Exactly solvable pieces for the spin-5/2 Heisenberg model on a modulated diamond lattice, J = (3/4, 1)

Spins 5/2 sit on an infinite diamond lattice with a periodic pattern of couplings. Its 3D cell has eight sites (A1 to A8), and A7(0,−1,0) is A7 shifted by (0,−1,0) cells. Each cell's 16 bonds form two symmetry classes:
class 1, J₁ = 3/4: A1–A3, A2–A4, A5–A8, A6–A7 (making dimers)
class 2, J₂ = 1: A1–A2, A1–A7(0,−1,0), A1–A8(−1,0,0), A2–A5, A2–A6(0,0,1), A3–A4(−1,0,0), A3–A5(−1,0,−1), A3–A6, A4–A7, A4–A8(0,1,0), A5–A7(0,−1,1), A6–A8(−1,1,−1) (making a connected net)
H = Σ J Sᵢ·Sⱼ counts each bond once, with ħ = 1. Bound the ground-state energy per site, e.

Decimal bounds are rounded outwards (lower ones down, upper ones up). Gaps and percentages come from the printed numbers.

Let cₖ be the mean of ⟨S·S⟩ over class k. The classes have 1/2 and 3/2 bonds per site, so e = (3/8)c₁ + (3/2)c₂. An operator inequality on a small piece, averaged over its symmetry copies, constrains c₁ and c₂ in any state. Minimizing e under such constraints gives a lower bound. A piece's sites are numbered as listed, and a sum of spins shares its letter with its quantum number.

Single bonds allow −35/4 ≤ c₁, c₂ ≤ 25/4, so e ≥ −525/32, with the optimum c = (−35/4, −35/4).

Stars.
(a) On the three-arm star {A1, A2, A7(0,−1,0), A8(−1,0,0)}, K = S₂+S₃+S₄ and T = S₁+K give S₁·K = (1/2)T(T+1) − (1/2)K(K+1) − 35/8, with minimum −85/4 at (K, T) = (15/2, 5) (next −75/4 at (13/2, 4), then −65/4 at (11/2, 3)). Its three bonds of class 2 give 3c₂ ≥ −85/4, which the last optimum's −105/4 violates.
(b) On the four-arm star {A1, A2, A3, A7(0,−1,0), A8(−1,0,0)}, K = S₂+S₃+S₄+S₅ and T = S₁+K give S₁·K = (1/2)T(T+1) − (1/2)K(K+1) − 35/8, with minimum −55/2 at (K, T) = (10, 15/2) (next −25 at (9, 13/2), then −45/2 at (8, 11/2)). Its bonds 1–3 (class 1) and 1–2, 1–4, 1–5 (class 2) give c₁ + 3c₂ ≥ −55/2, which the last optimum's −35 violates.
By (a) and (b), e = (1/8)(3c₂) + (3/8)(c₁ + 3c₂) ≥ −85/32 − 165/16 = −415/32, now at c = (−25/4, −85/12).

Trial states give upper bounds.
Put A2, A3, A7 and A8 down and A1, A4, A5 and A6 up in every cell. Then 4 of 4 and 12 of 12 bonds are antiparallel, so c = (−25/4, −25/4) and e ≤ −375/32 = −11.71875.
On each antiparallel bond, with i up and j down, now apply exp(−2iθ SˣᵢSʸⱼ), and write s = sin θ, u = cos θ. These gates commute, and a partner of spin S shortens a site's mean spin by u^(2S). Summing 2S over a site's partners gives m = 20. With g = uᵐ⁻¹, a gated bond's ⟨S·S⟩ is multiplied by gᵢgⱼ + s(gᵢ + gⱼ):
  c₁ = −(25/4)u³⁸ − (25/2)su¹⁹
  c₂ = −(25/4)u³⁸ − (25/2)su¹⁹
At s = 0.05, c ≈ (−6.5700, −6.5700) and e ≤ −12.3187.

Each row keeps the pieces above it, except in the last column. Gaps run from the exact fractions above to the −12.3187 of the gated state, relative to its magnitude.
pieces added | inequalities kept for these pieces (the strongest for each left side) | e ≥ | gap | e ≥ from these and single bonds
single bonds | 4 | −16.4063 | 33% | −16.4063
stars | 4 | −12.9688 | 5.3% | −12.9688
Of the inequalities kept in all rows together, two aren't printed above, as no bound in the table needs them.

So −12.9688 ≤ e ≤ −12.3187. The gated state leaves slack 1.5400 in (a) and 1.2200 in (b). Multiplied by 1/8 and 3/8, that is 30% and 70% of the gap of 0.6501. With e ≤ −12.3187, the inequalities above force c₁ ≤ −4.516; −7.084 ≤ c₂ ≤ −6.024.

Varying J₁ alone needs no new inequality. The bound is then a broken line:
J₁ | optimal c | e ≥
0 to 1 | (−25/4, −85/12) | −85/8 − (25/8)J₁
1 to 2 | (−35/4, −25/4) | −75/8 − (35/8)J₁